A ground-state bootstrap for a spin-½ chain with XXX, YYZ, ZX and Z terms

Each site n ∈ ℤ has a spin ½, with Pauli matrices Xₙ, Yₙ, Zₙ, and

H = Σₙ [XₙXₙ₊₁Xₙ₊₂ − 0.5 YₙYₙ₊₁Zₙ₊₂ − ZₙXₙ₊₁ + 2 Zₙ].

Without a trial state, bound ⟨Xₙ⟩ and the energy per site, e, in every translation-invariant ground state.

Bounds are rounded outwards (lower ones down, upper ones up). Widths and percentages come from the printed bounds.

A ground state is stationary and no local operator A can lower its energy, so ⟨[H, A]⟩ = 0 and ⟨A†[H, A]⟩ ≥ 0. Here

[H, Xₙ] = 2i(2Yₙ − YₙXₙ₊₁ − 0.5Yₙ₋₂Yₙ₋₁Yₙ + 0.5Yₙ₋₁ZₙZₙ₊₁ + 0.5ZₙYₙ₊₁Zₙ₊₂),
[H, Yₙ] = 2i(−2Xₙ − Zₙ₋₁Zₙ + XₙXₙ₊₁ + Xₙ₋₂Xₙ₋₁Zₙ + 0.5Yₙ₋₂Yₙ₋₁Xₙ + Xₙ₋₁ZₙXₙ₊₁ + ZₙXₙ₊₁Xₙ₊₂),
[H, Zₙ] = 2i(Zₙ₋₁Yₙ − Xₙ₋₂Xₙ₋₁Yₙ − Xₙ₋₁YₙXₙ₊₁ − 0.5Yₙ₋₁XₙZₙ₊₁ − 0.5XₙYₙ₊₁Zₙ₊₂ − YₙXₙ₊₁Xₙ₊₂).

A semidefinite program over locally translation-invariant density matrices on four spins gives only ⟨Xₙ⟩ ≥ −1. Each line adds one equation, or the real part of one inequality, rescaled and with its strings translated to the origin. It was picked for its gain and brevity, from up to 12 violated ones tried at that step. Its value at the previous optimum and the program's new bound follow.
- A = Y₁: ⟨4X₁ − 2X₁X₂ + 2Z₁Z₂ − 2X₁X₂Z₃ − 2X₁Z₂X₃ − Y₁Y₂X₃ − 2Z₁X₂X₃⟩ = 0 (was −6.00), and now ⟨Xₙ⟩ ≥ −0.739.
- A = Z₁Y₂: ⟨2Z₁ + 4Z₁X₂ + X₁Z₃ − 2Z₁X₂X₃ − 2Z₁Y₂Y₃ + 2X₁X₂Y₃Y₄ − 2Z₁Z₂X₃X₄⟩ = 0 (was 2.75), and now ⟨Xₙ⟩ ≥ −0.583.
- A = X₁ − iY₁: ⟨2X₁ − 4Z₁ + Y₁Y₂ + 3Z₁X₂ − 3X₁X₂X₃ + 2Y₁Y₂Z₃⟩ ≥ 4 (was 2.37), and now ⟨Xₙ⟩ ≥ −0.569.
- A = X₁Y₂: ⟨4X₁X₂ − 4Y₁Y₂ − 2Z₁X₂ − 2X₁Z₃ − Z₁Z₃ − 2X₁X₂X₃ − 2X₁Z₂X₃X₄ + Y₁Y₂Y₃Y₄⟩ = 0 (was 0.56), and now ⟨Xₙ⟩ ≥ −0.563.

Starting afresh from ⟨Xₙ⟩ ≤ 1:
- A = 2Y₂ − iZ₂ − 2iX₁Z₂: ⟨16X₁ + 12Z₁ + 12X₁X₂ − 9Z₁X₂ + 8X₁X₃ + 27X₁X₂X₃ − 9Y₁Y₂Z₃ − 4Y₁Z₂Y₃ + 8X₁X₃X₄ + 4X₁X₂X₃X₄ − 2X₁Y₂Y₃Z₄⟩ ≤ 0 (was 75.00), and now ⟨Xₙ⟩ ≤ 0.585.
- A = Y₁: ⟨4X₁ − 2X₁X₂ + 2Z₁Z₂ − 2X₁X₂Z₃ − 2X₁Z₂X₃ − Y₁Y₂X₃ − 2Z₁X₂X₃⟩ = 0 (was 4.38), and now ⟨Xₙ⟩ ≤ 0.572.
- A = X₁Z₂ − iY₁Z₂: ⟨4Z₁ − Y₁Y₂ − Z₁X₂ + 5X₁X₂X₃ − 3Y₁Y₂Z₃ + 2Z₁X₂X₃X₄ − Z₁Y₂Y₃Z₄⟩ ≤ −4 (was −0.52), and now ⟨Xₙ⟩ ≤ 0.435.
- A = Y₁X₂: ⟨2X₁ − 4X₁X₂ + 2X₁Z₂ + 4Y₁Y₂ + Z₁Z₂ − Y₁Y₃ + 2Z₁X₃ − 2Y₁Y₂X₃ − 2Z₁Z₂X₃ + 2X₁X₂Z₃X₄ + Y₁Y₂X₃X₄ + Y₁Z₂Y₃Z₄⟩ = 0 (was 2.37), and now ⟨Xₙ⟩ ≤ 0.356.

Starting afresh from e ≤ 2.282:
- A = X₁X₂ − iY₁X₂: ⟨2X₁ − 8Z₁ + Y₁Y₂ + 5Z₁X₂ − 4Z₁Z₂ − 3X₁X₂X₃ + 3Y₁Y₂Z₃ + 2Z₁Z₂X₃ + Z₁Y₂Y₃Z₄⟩ ≥ 4 (was −13.78), and now e ≤ 0.096.
- A = 2X₁ − iY₁ − X₁Z₂: ⟨4X₁ − 8Z₁ + 6Z₁X₂ + 8Z₁Z₂ − 6X₁X₂X₃ − 2X₁Y₂Y₃ − 2Y₁Y₂X₃ + 8Y₁Y₂Z₃ − Y₁Y₂Z₄ − 2Y₁Y₂Z₃Z₄⟩ ≥ 8 (was −6.21), and now e ≤ −0.419.
- A = X₁X₂ − iX₁Y₂: ⟨2X₁ − 8Z₁ + 3Z₁X₂ − 4Z₁Z₂ − 3X₁X₂X₃ + 2Y₁Y₂Z₃ + Y₁Y₂Z₃Z₄⟩ ≥ 4 (was 1.37), and now e ≤ −0.691.

The state may be averaged over complex conjugation and over the Pauli strings that commute with H, which settles many equations. With the remaining ones that fit the window (for single strings A within it), and the inequalities of all A on k adjacent spins, the bounds are as follows. Widths are those of e, relative to the estimate |e| ≈ 2.35997 from the trial state below.

spins | k | equations | ⟨Xₙ⟩ | e | width / |e| | time
3 | 1 | 1 | −0.642 to 0.394 | −2.431 to −0.759 | 71% | 0.06 s
4 | 2 | 5 | −0.532 to −0.261 | −2.378 to −2.086 | 12% | 0.2 s
5 | 3 | 22 | −0.516 to −0.493 | −2.3635 to −2.347 | 0.70% | 2 s
6 | 3 | 92 | −0.5117 to −0.5062 | −2.3615 to −2.3554 | 0.26% | 31 s

A matrix-product state of bond dimension 32 has ⟨Xₙ⟩ = −0.5111 and proves e ≤ −2.35997. On five spins:

conditions | ⟨Xₙ⟩
equations only | −0.540 to 0.713
equations, k = 1 | −0.533 to 0.101
equations, k = 2 | −0.520 to −0.414
equations, k = 3 | −0.516 to −0.493
e ≤ −2.35997 only | −0.561 to −0.455
equations, k = 3, e ≤ −2.35997 | −0.513 to −0.502

The interval from commutators, of width 0.023, is 4.6 times narrower than the one from the trial energy, of width 0.106. On five spins positivity alone gives e ≥ −2.3635, and commutators add nothing to these digits. Without a trial state, the best bounds are −0.5117 ≤ ⟨Xₙ⟩ ≤ −0.5062 and −2.3615 ≤ e ≤ −2.3554. They come from the first table's row for six spins. The programs' certificates are not printed.